A four-state model of the dipole moment μ_z of AlSe⁻, bounded by hand

AlSe⁻ has a bond of 2.25 Å, with z pointing from Al to Se. Take the Coulomb Hamiltonian Ĥ of 8 electrons (40 more are frozen) in 7 orbitals: 11σ² 5π⁴ 12σ² of Hartree–Fock (RHF) in aug-cc-pVDZ, and the span of their 3 most occupied MP2 natural virtuals. A is the dipole moment μ_z, Σqz over all charges q, about the centre of nuclear charge (in D).

Keep only the RHF determinant Φ and the normalized parts 5π² → 6π² of ĤΦ, 5π → 6π of AΦ and 5π 12σ → 6π 13σ of ĤΦ. In that order, rounding defines a finite model. With rows separated by semicolons, the energy above Φ's, in 0.01 Eh, is
H = [0, 11, 0, 8; 11, 71, 10, 9; 0, 10, 36, 5; 8, 9, 5, 77],
and A = 0.931 + 0.1B, with
B = [0, 0, 69, 0; 0, 111, 83, 0; 69, 83, 55, 62; 0, 0, 62, −5].
Enclose ⟨B⟩ in the lowest eigenvector ψ of H, whose eigenvalue is E₀. Bounds are rounded outwards.

The bounds on s² and 2sΔ, and the second proof's energy U, are rounded up before they are used. Widths and the percentage come from the printed numbers.

Without its first row and column, H has Gershgorin discs that start at 71 − 10 − 9 = 52, 36 − 10 − 5 = 21 and 77 − 9 − 5 = 63. By interlacing, its second eigenvalue is at least β = 21. The discs of B give −159 ≤ B ≤ 269. A trial vector with mean energy U and variance σ² is within an angle of ψ whose sine s obeys s² ≤ σ²/(σ² + (β − U)²). If B has mean b and variance Δ² in it, splitting ψ along and across it gives b − 2sΔ − s²(b + 159) ≤ ⟨B⟩ ≤ b + 2sΔ + s²(269 − b).

Φ itself has U = b = 0, σ² = 11² + 8² = 185 and Δ² = 69² = 4761. So s² ≤ 185/(185 + 21²) ≈ 0.296, 2sΔ ≤ 75.1, and ⟨B⟩ lies in [−123, 155].

First-order perturbation theory gives (1, −11/71, 0/36, −8/77), and 20 times that rounds to v = (20, −3, 0, −2). Then v·v = 413, Hv = (−49, −11, −40, −21) and Bv = (0, −333, 1007, 10), so U = −905/413 ≈ −2.19128, σ² = 4563/413 − U² ≈ 6.2467, b = 979/413 ≈ 2.370 and Δ² = 1125038/413 − b² ≈ 2718. So s² ≤ 6.2467/(6.2467 + 23.191²) ≈ 0.0115, 2sΔ ≤ 11.2, and ⟨B⟩ lies in [−11, 17].

Correcting each entry but the first by its residual over H_ii − U gives (20, −3 + 17.6/73.2, 40/38.2, −2 + 25.4/79.2), and 5 times that rounds to v = (100, −14, 5, −8). Then v·v = 10285, Hv = (−218, 84, 0, 83) and Bv = (345, −1139, 5517, 350), so U = −23640/10285 ≈ −2.298493, σ² = 61469/10285 − U² ≈ 0.69350, b = 75231/10285 ≈ 7.315 and Δ² = 31976135/10285 − b² ≈ 3056. So s² ≤ 0.69350/(0.69350 + 23.298²) ≈ 0.00128, 2sΔ ≤ 3.96, and ⟨B⟩ lies in [3.1, 11.7].

A second proof needs no gap. If H + λB − L is positive, its mean in ψ gives λ⟨B⟩ ≥ L − E₀ ≥ L − U, with U = −2.2984 from the last v. Each L is just under the lowest eigenvalue of H + λB, found numerically, at the best of 12 round λ of each sign. For λ = 0.01 and L = −2.2412 that matrix is [2.2412, 11, 0.69, 8; 11, 74.3512, 10.83, 9; 0.69, 10.83, 38.7912, 5.62; 8, 9, 5.62, 79.1912]. Eliminating from the last row up, exactly but shown rounded, leaves [1.43303, 10.09081, 0.12226; 10.09081, 73.32836, 10.19129; 0.12226, 10.19129, 38.39236], then [1.43264, 10.05835; 10.05835, 70.62307], and finally 1.43264 − 10.05835²/70.62307 ≈ 0.0001. All pivots are positive, so ⟨B⟩ ≥ (−2.2412 + 2.2984)/0.01 = 5.72.

For λ = −0.01 and L = −2.3879 that matrix is [2.3879, 11, −0.69, 8; 11, 72.2779, 9.17, 9; −0.69, 9.17, 37.8379, 4.38; 8, 9, 4.38, 79.4379]. Eliminating from the last row up, exactly but shown rounded, leaves [1.58224, 10.09363, −1.1311; 10.09363, 71.25824, 8.67376; −1.1311, 8.67376, 37.5964], then [1.54821, 10.35458; 10.35458, 69.25714], and finally 1.54821 − 10.35458²/69.25714 ≈ 0.0001. All pivots are positive, so ⟨B⟩ ≤ (−2.3879 + 2.2984)/(−0.01) = 8.95.

The second proof's interval is 2.7 times narrower than the first proof's best. Together they put ⟨B⟩ in [5.72, 8.95], and this model's ⟨A⟩ in [1.503, 1.826] D. Diagonalization (uncertified) gives E₀ = −2.3063, a second eigenvalue of 33.5 against β = 21, and ⟨B⟩ = 7.334, of whose size the width is 44%. With all ¹A₁ states of these orbitals, ⟨A⟩ would be 1.48; the bounds cover neither the truncation nor the rounding.